Slowest relaxation of a stirred mixture of 3 species

N particles react by
A + B ⇌ 2B, k = 1 forward, 1 back
2B ⇌ B + C, k = 3 forward, 1 back
at rates k·nn′/N, or k·n(n − 1)/N for like reactants. Bound the master equation's least nonzero decay rate Δ, over all compositions, as N → ∞.

All bounds are rounded outwards (lower ones down, upper ones up). The percentage width comes from the printed bounds.

Write dp/dt = −Hp/N. Detailed balance holds at A:B:C = 1:1:3, so H is similar to a sum of positive terms hᵢⱼ, one for each pair of particles. Two particles: H = [[1,−2,0], [−1,8,−1], [0,−6,1]] on AB,BB,BC; and H = 0 on any other pair. So a pair term has norm 9.

Upper bounds. The fractions obey a′ = −ab + b², b′ = ab − 4b² + bc, c′ = 3b² − bc. Near an equilibrium, linear observables are eigenfunctions up to an error of order 1/√N, so each nonzero eigenvalue x of the linearized dynamics is at least Δ. Among the species present, its matrix is minus the Jacobian. For absent species it is instead minus the rate matrix of one such particle in that background, which counts as lost when a reaction leaves two of them. For example, by composition A:B:C,
1:0:0 has [[0,0,0], [0,1,0], [0,0,0]], x²(x − 1) = 0, so Δ ≤ 1.
0:0:1 has [[0,0,0], [0,1,0], [0,0,0]], x²(x − 1) = 0, so Δ ≤ 1.
1:0:1 has [[0,0,0], [0,1,0], [0,0,0]], x²(x − 1) = 0, so Δ ≤ 1.
1:1:3 has [[1,−1,0], [−1,4,−1], [0,−3,1]]/5, x(5x − 1)(x − 1) = 0, so Δ ≤ 1/5.

Lower bounds. H² sums products of pair terms that coincide (≥ 0), share one particle (T) or are disjoint (R ≥ 0). If T + tR ≥ κH for n particles and some fixed t, averaging over the n-subsets of N particles gives T + tR(n − 3)/(N − 3) ≥ κH(N − 2)/(n − 2). For large N the left side is at most H², so Δ ≥ κ/(n − 2). For n = 3, κ is the least generalized eigenvalue away from the zero mode. On the class of connected states on which H acts:
AAB,ABB,ABC,BBB,BBC,BCC: H = [[2,−2,0,0,0,0], [−2,10,−1,−6,0,0], [0,−6,2,0,−2,0], [0,−2,0,24,−2,0], [0,0,−1,−18,10,−2], [0,0,0,0,−6,2]], T = [[2,−6,0,12,0,0], [−6,44,−3,−150,10,0], [0,−18,2,72,−6,0], [4,−50,4,408,−50,4], [0,30,−3,−450,64,−6], [0,0,0,108,−18,2]], (κ − 1)(3κ² − 10κ − 1)(κ² − 18κ + 1) = 0, κ = (5 − 2√7)/3
That proves nothing.

Lower bounds on Δ as n grows. Knabe's version uses only the n-particle gap ε and the pair term's norm, and the other columns are κ/(n − 2):
n | largest matrix | gap ε of H ≥ | Knabe (ε − 9)/(n − 2) | t = 0 | t = 1 | t = 100 | seconds
3 | 6 | 1.101 | none | fails (≈ −0.097) | fails (≈ −0.097) | fails (≈ −0.097) | 0.01
4 | 10 | 1.208 | none | fails (≈ −0.085) | fails (≈ −0.078) | fails (≈ −0.015) | 0.01
5 | 15 | 1.322 | none | fails (≈ −0.074) | fails (≈ −0.060) | 0.0419 | 0.01
7 | 28 | 1.568 | none | fails (≈ −0.057) | fails (≈ −0.029) | 0.112 | 0.01
10 | 55 | 1.981 | none | fails (≈ −0.036) | 0.00961 | 0.163 | 0.03
15 | 120 | 2.775 | none | fails (≈ −0.012) | 0.0614 | 0.189 | 0.07
25 | 325 | 4.618 | none | 0.0185 | 0.127 | 0.1980 | 1

So 0.1980 ≤ Δ ≤ 1/5, a width of 1.0% of the upper bound. A worst state (uncertified) at n = 25, t = 100 has mean composition 22:19:59%, against 20:20:60% for the best equilibrium above.